H in a slab of width 4 and in a magnetic field of 0.3, m = −1: a lower bound from the local energy, built term by term

An electron moves at distance r from a nucleus of charge 1 fixed at the origin. A magnetic field of strength 0.3 is parallel to z. In the symmetric gauge, and with spin left out, it adds 0.3²/8 times the squared distance from the axis, and 0.3/2 times the angular momentum about it. A hard wall confines it to −1 ≤ z ≤ 3. E is the lowest level with angular momentum −1 about the z axis. In atomic units
  H = −∇²/2 + V, with V = −1/r + 9(r² − z²)/800 − 3/20.
A large variational calculation gives E ≈ 0.106962 (computed). The task is to prove a lower bound without a basis set.

The configurations are |z| ≤ r with −1 ≤ z ≤ 3. The lowest state is unique and has no nodes beyond those that its symmetry forces, so it is χ times a function of r and z, where χ = x − iy. As ∇²χ = 0, ∇²(χf) = χΔf, where Δf = ∇²f + 2∇χ·∇f/χ. Then
  |∇r|² = 1, |∇z|² = 1, ∇r·∇z = z/r, Δr = 4/r, Δz = 0.

The local energy of φ = χ exp(−S) is
  W = Hφ/φ = V + ΔS/2 − |∇S|²/2.
For any state ψ of this form, integration by parts gives ⟨ψ|H − W|ψ⟩ = ∫|∇ψ − ψ∇φ/φ|²/2 ≥ 0, so E ≥ inf W (Barta's inequality). Here S must be finite inside the region. It may have cusps, but no kink across a surface, which would add a delta function to W. W is concave in the coefficients of S, so optimizing them is a convex problem with one constraint for each configuration, and only a few constraints are active. Adding a multiple of f to S changes W at the rate Δf/2 − ∇S·∇f. It can raise the best bound by at most its coefficient times the sum of these rates, weighted by the active constraints' Lagrange multipliers. Limits are for ε → 0⁺. Where W diverges, the constraint is that its leading coefficient is not negative, and the rates are those of that coefficient. The rates use the printed coefficients. Multipliers and optimized values are only computed. The multipliers add up to 1, apart from those where W diverges, and negligible ones are left out. “Proved” means that W ≥ the bound, with its denominators cleared, was verified rigorously for all configurations by Bernstein subdivision. Proved bounds are rounded down, and the gaps and their percentages come from the bounds and E as printed.

Start with S = αr + βz + γ ln(1 + z) + δ ln(3 − z), for which
  W = (2α − 1)/r + 9(r² − z²)/800 − α²/2 − 3/20 − γ/(2(1 + z)²) − δ/(2(3 − z)²) − (β + γ/(1 + z) − δ/(3 − z))²/2 − αz(β + γ/(1 + z) − δ/(3 − z))/r.
With δ = −0.5, γ = −0.6, β = −0.17 and α = 0.77, E ≥ −0.024 is proved, which leaves a gap of 0.13 to the computed E.
At the optimum, the active constraints are:
  (1) r = 2.9, z = 0.2 (at 86° to +z): multiplier 0.59
  (2) r = 2.2, z = 2.2 (along +z): multiplier 0.37
  (3) r = 0.63, z = −0.63 (along −z): multiplier 0.04
Constraint (2) lies on r = z, where
  W = (2α − 1)/z − 3/20 − γ/(2(1 + z)²) − δ/(2(3 − z)²) − (α + β + γ/(1 + z) − δ/(3 − z))²/2.

Each new term comes from a scan of simple ones, with constants sized from the variational wave function. Every candidate in turn is added, with all the coefficients roughly optimized, and one is picked by how much of the gap it closes, with a penalty for a long Δf. The other candidates shown are sampled afterwards, favouring those that gain, but leaving out any that beat it or nearly tie. Pairs of the candidates shown are tried too, though some may be skipped. A pair is kept only if it looks clearly better than those tried that include the term picked and have no tiny coefficient. The search also tries dropping a term that it added earlier, or changing any constant in it. These tries are reported only when they are adopted.

Round 1. About 70 candidates are tried for a term ηf, including these:
  f = z³/r², Δf = 6z/r² − 14z³/r⁴.
  f = z²/r, Δf = 2/r − 6z²/r³.
  f = z²/(3 + r²), Δf = 2/(3 + r²) − 18z²/(3 + r²)² + 8r²z²/(3 + r²)³.
  f = ln(0.5 + z²), Δf = 2/(0.5 + z²) − 4z²/(0.5 + z²)².
  f = z²/(1 + r)², Δf = 2/(1 + r)² − 16z²/(r(1 + r)³) + 6z²/(1 + r)⁴.
  f = z/(30 + r²), Δf = 8r²z/(30 + r²)³ − 14z/(30 + r²)².
  f = 1/(1 + r + z), Δf = −4/(r(1 + r + z)³).
With all the coefficients optimized again:
  f | rates at (1), (2), (3) | weighted sum | best η | bound
  z³/r² | 0.077, −2.9, 8.8 | −0.68 | −0.015 | −0.015
  z²/r | 0.40, −1.9, −5.6 | −0.69 | −0.14 | 0.023
  z²/(3 + r²) | 0.10, −0.61, −0.79 | −0.20 | −0.60 | 0.022
  ln(0.5 + z²) | 1.9, −1.0, −3.3 | 0.62 | 0.011 | −0.016
  z²/(1 + r)² | 0.077, −0.44, −1.3 | −0.17 | −0.63 | 0.027
  z/(30 + r²) | 0.011, −0.033, 0.082 | −0.0024 | −7.0 | −0.013
  1/(1 + r + z) | 0.0077, 0.065, −3.2 | −0.099 | −0.17 | −0.013
Keep z²/(1 + r)², so that S = αr + βz + γ ln(1 + z) + δ ln(3 − z) + ηz²/(1 + r)².
With η = −0.6, δ = −0.74, γ = −0.9, β = −0.04 and α = 0.7, E ≥ 0.024 is proved, which leaves a gap of 0.083.
At the optimum, the active constraints are:
  (1) r = 2.62, z = 0.68 (at 75° to +z): multiplier 0.89
  (2) r = 2.46, z = 2.46 (along +z): multiplier 0.1
  (3) r = 0.8, z = −0.8 (along −z): multiplier 0.01
Constraint (3) lies on r = −z, where
  W = (1 − 2α)/z − 3/20 − γ/(2(1 + z)²) + η/(1 − z)² + 8ηz/(1 − z)³ + 3ηz²/(1 − z)⁴ − δ/(2(3 − z)²) − (α − β − γ/(1 + z) − 2ηz/(1 − z)² − 2ηz²/(1 − z)³ + δ/(3 − z))²/2.

Round 2. About 70 candidates are tried for a term ζf, including these:
  f = ln(10 + r), Δf = 4/(r(10 + r)) − 1/(10 + r)².
  f = r(r² − z²)/(3 + r), Δf = 16r/(3 + r) − 8z²/(r(3 + r)) − 10r²/(3 + r)² + 10z²/(3 + r)² + 2r³/(3 + r)³ − 2rz²/(3 + r)³.
  f = r² − z², Δf = 8.
  f = z⁴, Δf = 12z².
  f = r(r² − z²)/(1 + r), Δf = 2(8r² − 4z² + 11r³ − 3rz² + 4r⁴)/(r(1 + r)³).
  f = z³/(10 + r)², Δf = 6z/(10 + r)² − 20z³/(r(10 + r)³) + 6z³/(10 + r)⁴.
With all the coefficients optimized again:
  f | rates at (1), (2), (3) | weighted sum | best ζ | bound
  ln(10 + r) | 0.0075, −0.074, −0.22 | −0.0029 | −9.9 | 0.053
  r(r² − z²)/(3 + r) | 0.68, 1.8, 0.84 | 0.79 | 0.052 | 0.063
  r² − z² | 0.52, 4, 4 | 0.90 | 0.039 | 0.058
  z⁴ | 2.9, −65, −6.2 | −4.0 | −0.0032 | 0.034
  r(r² − z²)/(1 + r) | 0.68, 2.8, 1.8 | 0.90 | 0.042 | 0.060
  z³/(10 + r)² | 0.0136, −0.154, 0.0608 | −0.0027 | −0.77 | 0.028
Keep r(r² − z²)/(3 + r), so that S = αr + βz + γ ln(1 + z) + δ ln(3 − z) + ηz²/(1 + r)² + ζr(r² − z²)/(3 + r).
With ζ = 0.05, η = −0.5, δ = −0.84, γ = −0.91, β = −0.05 and α = 0.58, E ≥ 0.061 is proved, which leaves a gap of 0.046.
At the optimum, the active constraints are:
  (1) r = 3.44, z = 0.98 (at 73° to +z): multiplier 0.74
  (2) r = 0.85, z = −0.09 (at 96° to +z): multiplier 0.15
  (3) r = 2.48, z = 2.48 (along +z): multiplier 0.09
  (4) r = 0.73, z = −0.73 (along −z): multiplier 0.02

Round 3. About 70 candidates are tried for a term κf, including these:
  f = z²/r.
  f = r²/(3 + r), Δf = 10/(3 + r) − 8r/(3 + r)² + 2r²/(3 + r)³.
  f = z³/(3 + r)², Δf = 6z/(3 + r)² − 20z³/(r(3 + r)³) + 6z³/(3 + r)⁴.
  f = rz, Δf = 6z/r.
  f = z/(3 + r²), Δf = 8r²z/(3 + r²)³ − 14z/(3 + r²)².
One more from the sample is left out, because its weighted sum of rates is unreliable.
With all the coefficients optimized again:
  f | rates at (1), (2), (3), (4) | weighted sum | best κ | bound
  z²/r | 0.26, 0.97, −2.6, −6.4 | −0.024 | no gain (meaning under about 1% of what is left to gain)
  r²/(3 + r) | −0.105, 0.812, −0.659, −0.142 | −0.018 | −0.19 | 0.066
  z³/(3 + r)² | 0.065, −0.017, −0.86, 0.30 | −0.026 | −0.10 | 0.064
  rz | −0.013, 0.44, −6.1, 2.3 | −0.45 | −0.022 | 0.069
  z/(3 + r²) | 0.0038, 0.25, −0.059, 1.1 | 0.057 | 0.45 | 0.077
Keep z/(3 + r²), so that S = αr + βz + γ ln(1 + z) + δ ln(3 − z) + ηz²/(1 + r)² + ζr(r² − z²)/(3 + r) + κz/(3 + r²).
With κ = 0.5, ζ = 0.058, η = −0.5, δ = −0.9, γ = −0.958, β = −0.098 and α = 0.564, E ≥ 0.076 is proved, which leaves a gap of 0.031.
At the optimum, the active constraints are:
  (1) r = 3.81, z = 0.72 (at 79° to +z): multiplier 0.551
  (2) r = 1.5, z = 0.49 (at 71° to +z): multiplier 0.32
  (3) r = 2.4, z = 2.4 (along +z): multiplier 0.12
  (4) r = 0.82, z = −0.82 (along −z): multiplier 0.009

Round 4. About 60 candidates are tried for a term νf, including these:
  f = ln(3 + r² − z²), Δf = 8/(3 + r² − z²) − 4r²/(3 + r² − z²)² + 4z²/(3 + r² − z²)².
  f = r², Δf = 10.
  f = z⁴/(1 + r), Δf = 12z²/(1 + r) − 12z⁴/(r(1 + r)²) + 2z⁴/(1 + r)³.
  f = ln(3 + r), Δf = 4/(r(3 + r)) − 1/(3 + r)².
  f = z/(30 + r²).
With all the coefficients optimized again:
  f | rates at (1), (2), (3), (4) | weighted sum | best ν | bound
  ln(3 + r² − z²) | −0.23, 0.30, 1.3, 1.3 | 0.14 | 0.086 | 0.0846
  r² | −1.1, 3.5, −2.7, −4.1 | 0.15 | 0.034 | 0.0822
  z⁴/(1 + r) | 0.69, 0.58, −18, −4.6 | −1.6 | −0.0060 | 0.0852
  ln(3 + r) | −0.051, 0.16, −0.16, −0.84 | −0.0037 | −0.38 | 0.0779
  z/(30 + r²) | 0.00345, 0.00311, −0.0424, 0.178 | −0.00059 | −8.6 | 0.0804
Keep z⁴/(1 + r), so that S = αr + βz + γ ln(1 + z) + δ ln(3 − z) + ηz²/(1 + r)² + ζr(r² − z²)/(3 + r) + κz/(3 + r²) + νz⁴/(1 + r).
With ν = −0.006, κ = 0.4, ζ = 0.06, η = −0.4, δ = −1, γ = −0.93, β = −0.143 and α = 0.549, E ≥ 0.084 is proved, which leaves a gap of 0.023.
At the optimum, the active constraints are:
  (1) r = 2.42, z = 1.06 (at 64° to +z): multiplier 0.46
  (2) r = 4.24, z = 0.73 (at 80° to +z): multiplier 0.34
  (3) r = 1.55, z = 0.58 (at 68° to +z): multiplier 0.15
  (4) r = 2.6, z = 2.6 (along +z): multiplier 0.03
  (5) r = 0.77, z = −0.77 (along −z): multiplier 0.02
  (6) r = 3, z = 3 − ε (at the wall, along +z): ε²W → −δ²/2 − δ/2, multiplier 0.066

Round 5. About 55 candidates are tried for a term τf, including these:
  f = rz.
  f = (r² − z²)/(3 + r)², Δf = 8/(3 + r)² − 16r/(3 + r)³ + 16z²/(r(3 + r)³) + 6r²/(3 + r)⁴ − 6z²/(3 + r)⁴.
  f = z³/r².
  f = z³/(10 + r)³, Δf = 6z/(10 + r)³ − 30z³/(r(10 + r)⁴) + 12z³/(10 + r)⁵.
  f = ln(3 + r² − z²).
  f = r².
  f = z⁴/(1 + r)², Δf = 12z²/(1 + r)² − 24z⁴/(r(1 + r)³) + 6z⁴/(1 + r)⁴.
With all the coefficients optimized again:
  f | rates at (1), (2), (3), (4), (5), (6) | weighted sum | best τ | bound
  rz | 0.31, 0.49, 1.0, −10, 3.6, 0 | 0.23 | 0.013 | 0.0863
  (r² − z²)/(3 + r)² | −0.0020, −0.055, 0.036, 0.13, 0.28, 0 | −0.0047 | −0.65 | 0.0874
  z³/r² | 0.33, 0.13, 0.58, −4.0, 9.5, 0 | 0.35 | 0.022 | 0.0888
  z³/(10 + r)³ | 0.0012, 0.00083, 0.0011, −0.020, 0.0044, 0 | 0.00049 | 12 | 0.0888
  ln(3 + r² − z²) | 0.0026, −0.25, 0.30, 1.3, 1.3, 0 | 0.026 | 0.043 | 0.0856
  r² | 2.0, −2.2, 3.5, −8.0, −1.6, 0 | 0.43 | 0.022 | 0.0907
  z⁴/(1 + r)² | 0.43, 0.12, 0.29, −9.2, −1.7, 0 | −0.028 | no gain
Keep r², so that S = αr + βz + γ ln(1 + z) + δ ln(3 − z) + ηz²/(1 + r)² + ζr(r² − z²)/(3 + r) + κz/(3 + r²) + νz⁴/(1 + r) + τr².
With τ = 0.02, ν = −0.0086, κ = 0.5, ζ = 0.036, η = −0.4, δ = −1, γ = −0.926, β = −0.1754 and α = 0.5257, E ≥ 0.0902 is proved, which leaves a gap of 0.017.

In all, S = 0.5257r − 0.1754z − 0.926 ln(1 + z) − ln(3 − z) − 0.4z²/(1 + r)² + 0.036r(r² − z²)/(3 + r) + 0.5z/(3 + r²) − 0.0086z⁴/(1 + r) + 0.02r²
gives E ≥ 0.0902. The gap is 13% of the first one. Optimized, all the terms give 0.0907, and leaving out one that was added earlier would give:
  without z²/(1 + r)²: 0.038
  without r(r² − z²)/(3 + r): 0.084
  without z/(3 + r²): 0.068
  without z⁴/(1 + r): 0.082